Energy bounds for the spin-½ Heisenberg–Ising chain with bonds from the substitution A → AB, B → AAB

An infinite chain has spins Sₙ of length ½ (ħ = 1). A bond of type A adds Sₙ·Sₙ₊₁ to H, and one of type B adds 0.75 SᶻₙSᶻₙ₊₁. The letters are those of the infinite word that A → AB, B → AAB generates. Bound the ground-state energy per site, e.

Bounds are rounded outwards (lower ones down, upper ones up). Gaps come from the printed bounds.

The word begins ABAABABABAABABAABABAABAB. The letter counts transform by [[1, 2], [1, 1]], with leading eigenvalue 1 + √2, so A and B have frequencies 2 − √2 and −1 + √2. Counting longer words in the substituted ones gives theirs likewise. Share each term equally among the windows of three spins that hold it. H is the sum of the windows' operators, so e is at least the mean of their lowest levels.

bonds | frequency | operator | lowest level
AA | 3 − 2√2 | 0.5 S₁·S₂ + 0.5 S₂·S₃ | −0.5
AB | −1 + √2 | 0.5 S₁·S₂ + 0.375 Sᶻ₂Sᶻ₃ | −(4 + √73)/32 ≈ −0.3920
BA | −1 + √2 | 0.375 Sᶻ₁Sᶻ₂ + 0.5 S₂·S₃ | −(4 + √73)/32 ≈ −0.3920

So e ≥ −0.4106.

On four spins equal shares give −0.4106. Shares may depend on the word, if they still add up along the chain. These optimized and rounded ones do better:

bonds | frequency | operator | lowest level
AAB | 3 − 2√2 | 0.4 S₁·S₂ + 0.6 S₂·S₃ + 0.35 Sᶻ₃Sᶻ₄ | −0.5634
ABA | −1 + √2 | 0 | 0
BAA | 3 − 2√2 | 0.4 Sᶻ₁Sᶻ₂ + 0.6 S₂·S₃ + 0.4 S₃·S₄ | −0.5715
BAB | −4 + 3√2 | 0.4 Sᶻ₁Sᶻ₂ + S₂·S₃ + 0.35 Sᶻ₃Sᶻ₄ | −(4 + √73)/16 ≈ −0.7840

So e ≥ −0.3850.

On five spins equal shares give −0.3951. These optimized and rounded ones do better:

bonds | frequency | operator | lowest level
AABA | 3 − 2√2 | 0.4 S₁·S₂ + 0.55 S₂·S₃ + 0.35 Sᶻ₃Sᶻ₄ + 0.05 S₄·S₅ | −0.55519
ABAA | 3 − 2√2 | 0.05 S₁·S₂ + 0.4 Sᶻ₂Sᶻ₃ + 0.55 S₃·S₄ + 0.4 S₄·S₅ | −0.56310
ABAB | −4 + 3√2 | 0.05 S₁·S₂ + 0.25 Sᶻ₂Sᶻ₃ + 0.45 S₃·S₄ + 0.15 Sᶻ₄Sᶻ₅ | −0.38748
BAAB | 3 − 2√2 | 0 | 0
BABA | −4 + 3√2 | 0.15 Sᶻ₁Sᶻ₂ + 0.45 S₂·S₃ + 0.2 Sᶻ₃Sᶻ₄ + 0.05 S₄·S₅ | −0.38416

So e ≥ −0.3791.

From above, cut the chain into blocks in symmetrized ground states, so that cut bonds average to zero. For example, open blocks have ground energies −0.750 for A, −0.188 for B, −1.139 for AAB, −1.517 for ABA and −0.875 for BAB. Optimized cuts give e ≤ −0.310 for blocks of up to 2 spins, −0.354 for 4, −0.3583 for 6, −0.3611 for 8, −0.3627 for 10, −0.3632 for 12 and −0.3640 for 14. With up to six, the main blocks are ABAA (43% of the spins), AABA (43%) and ABA (14%). After 8 substitutions A and B become blocks of 985 and 1393 spins that tile the chain with the frequencies of A and B. On them, matrix-product states of bond dimension 16 have energies of at most −361.17 and −510.80, so the mean energy over the mean length gives e ≤ −0.3666.

In the optimized lower bounds below, each window may pass to the next any operator on their common spins, which can beat the shares printed above. A gap is the distance to −0.3666, as a fraction of |e| ≈ 0.3666.

spins | words | equal shares | gap | optimized | gap | time
3 | 3 | −0.4106 | 12% | −0.4106 | 12% | 0.1 s
4 | 4 | −0.4106 | 12% | −0.385 | 5.0% | 0.3 s
5 | 5 | −0.3951 | 7.8% | −0.3752 | 2.3% | 0.5 s
6 | 6 | −0.392 | 6.9% | −0.3694 | 0.76% | 0.7 s
7 | 7 | −0.387 | 5.6% | −0.3680 | 0.38% | 8 s

Hence −0.3680 ≤ e ≤ −0.3666. The lower bound comes from the optimized windows of seven spins in this table, by a separate certificate that is not printed.